A band-filling lower bound for the infinite-U Hubbard model on the simple cubic lattice at n = 5/8

Spin-½ electrons move on an infinite three-dimensional lattice, and the operators c are projected so that no site is doubly occupied. The bond vectors, in the lattice basis, are (1,0,0), (0,1,0), (0,0,1). Each site has six bonds.

  H = −Σ_bonds t T_ij,

with T_ij = Σ_σ (c†_iσ c_jσ + h.c.) and n_i = n_i↑ + n_i↓. Here t = 1. There are n = 5/8 electrons per site, and e is the ground-state energy per site. How well does Pauli's principle for the projected operators bound e?

Bounds are rounded outwards (lower ones down, upper ones up), and a tiny safety margin can shift even round values. Gaps and percentages come from the printed numbers.

All sites are equivalent, so a ground state averaged over lattice symmetries and spin rotations has ⟨n_iσ⟩ = 5/16. The projected operators obey {c_iσ, c†_jσ} = δ_ij (1 − n_i,−σ), so a level ε of the hopping matrix holds at most 11/16 of an electron of each spin. For any μ,
  e ≥ 0.625μ + 2 avg f(ε), with f = min(0, τ) and τ = (11/16)(ε − μ),
where avg is the mean over the levels.

The band is ε = −2 cos k₁ − 2 cos k₂ − 2 cos k₃. Let w sum the products of t over the walks of j steps from the origin to each site. By j:
    1: 1 on (−1,0,0), (0,−1,0), (0,0,−1), (0,0,1), (0,1,0), (1,0,0). Σw² = 6.
    2: 6 on (0,0,0); 2 on (−1,−1,0), (−1,0,−1), (−1,0,1), (−1,1,0), (0,−1,−1), (0,−1,1), (0,1,−1), (0,1,1), (1,−1,0), (1,0,−1), (1,0,1), (1,1,0); 1 on (−2,0,0), (0,−2,0), (0,0,−2), (0,0,2), (0,2,0), (2,0,0). Σw² = 90.
    3: 15 on 6 sites; 6 on 8 sites; 3 on 24 sites; 1 on 6 sites. Σw² = 1860.
    4: 90 on (0,0,0); 48 on 12 sites; 28 on 6 sites; 12 on 24 sites; 6 on 12 sites; 4 on 24 sites; 1 on 6 sites. Σw² = 44730.
    5: 310 on 6 sites; 180 on 8 sites; 110 on 24 sites; 45 on 6 sites; 30 on 24 sites; 20 on 24 sites; 10 on 24 sites; 5 on 24 sites; 1 on 6 sites. Σw² = 1172556.
    6: 1860 on (0,0,0); 1200 on 12 sites; 795 on 6 sites; 480 on 24 sites; 300 on 12 sites; 210 on 24 sites; 90 on 8 sites; 66 on 6 sites; 60 on 48 sites; 30 on 24 sites; 20 on 12 sites; 15 on 24 sites; 6 on 24 sites; 1 on 6 sites. Σw² = 32496156.
The moment M_j = avg ε^j is (−1)^j w at the start, and M_2j = Σw². So M_2 = 6, M_4 = 90, M_6 = 1860 and M_8 = 44730, and odd ones vanish.

A site's |t| add up to 6, so x = ε/6 lies in [−1, 1], and any polynomial p(x) ≤ f there gives a bound. It suffices that p ≤ 0 and p ≤ τ, which exact root isolation confirms. The mean of x^j is M_j/6^j, shown rounded where it is long.
  μ = −0.2: τ = 0.6875ε + 0.1375, p = −2.52x² + 1.895x − 0.357, and −0.125 + 2(−0.357 − 2.52 × 1/6) gives e ≥ −1.6790.
  μ = −0.2: τ = 0.6875ε + 0.1375, p = 1.662x⁴ + 0.149x³ − 3.39x² + 1.845x − 0.267, and −0.125 + 2(−0.267 − 3.39 × 1/6 + 1.662 × 5/72) gives e ≥ −1.5582.
  μ = −0.2: τ = 0.6875ε + 0.1375, p = −4.197x⁶ − 0.681x⁵ + 6.582x⁴ + 0.774x³ − 4.684x² + 1.756x − 0.184, and −0.125 + 2(−0.184 − 4.684 × 1/6 + 6.582 × 5/72 − 4.197 × 0.039866) gives e ≥ −1.4749.
For the last, with each entry rounded from its exact value:
ε | τ | f | p
−6 | −3.988 | −3.988 | −4.332
−4.5 | −2.956 | −2.956 | −2.965
−3 | −1.925 | −1.925 | −1.963
−1.5 | −0.894 | −0.894 | −0.902
0 | 0.138 | 0 | −0.184
1.5 | 1.169 | 0 | −0.002
3 | 2.200 | 0 | −0.056
4.5 | 3.231 | 0 | −0.001
6 | 4.263 | 0 | −0.634

Upper bounds come from trial states. Uncorrelated sites, filled at random, have energy 0. A Fermi sea with one fixed spin direction on each site (a net spin of 0.31 per site) gives e ≤ −0.9466. Separate rods holding 2/3 of the bonds, in matrix-product states of bond dimension 50, give e ≤ −0.8050. A gap is the distance from a lower bound to −0.9466, relative to the energy 0.9466 gained over the uncorrelated sites.

Higher degrees use longer walks:
highest degree allowed | μ | lower bound | gap | seconds
2 | −0.2 | −1.6790 | 77% | 0.1
4 | −0.2 | −1.5582 | 65% | 0.1
6 | −0.2 | −1.4749 | 56% | 0.1
8 | −0.26 | −1.4460 | 53% | 0.1
12 | −0.28 | −1.4125 | 49% | 0.2
16 | −0.27 | −1.3970 | 48% | 0.3
24 | −0.29 | −1.3833 | 46% | 0.5

Without the projection, the degree-24 bound on the free band is −1.7775, a gap of 88%. The table's last row closes 47% of that.

Anderson's bound instead spreads one cell of H − μN over equivalent terms of an operator h on the sites 001 010 011 012 021 111, numbered from 1, and takes its lowest level over all particle numbers. Sites are named by position, so 100 is the site at (1,0,0). The best weights, at μ = 1.46, round to
  h = −3(T_13 + T_23 + T_34 + T_35 + T_36)/5 − 0.57(n_1 + n_2 + n_4 + n_5 + n_6)/5 − 0.89 n_3.
With 0, 1, 2, … electrons the lowest levels are about 0.00, −1.90, −2.357, −2.364, −2.364, −2.355, −1.46. The proved minimum gives e ≥ −2.3642 + 1.46 × 0.625 = −1.4517. A separate certificate, not shown, has less rounded coefficients, and its own minimum over all particle numbers gives −1.4516.
Below, n varies, and new upper bounds are from mean-field states.
n | no projection | degree 24 | cluster | upper bound
1/8 | −0.5902 | −0.5836 | −0.7501 | −0.5017
1/4 | −1.0147 | −0.9753 | −1.3181 | −0.7827
1/2 | −1.5856 | −1.3724 | −1.5875 | −1.0014
5/8 | −1.7775 | −1.3833 | −1.4516 | −0.9466
3/4 | −1.9156 | −1.2217 | −1.2177 | −0.7827
7/8 | −1.9984 | −0.8334 | −0.7501 | −0.5017
The cluster beats the degree-24 bound at n = 3/4 and 7/8.

Result: −1.3833 ≤ e ≤ −0.9466, a gap of 46%. The lower bound comes from band filling at degree 24, by a separate certificate that is not shown.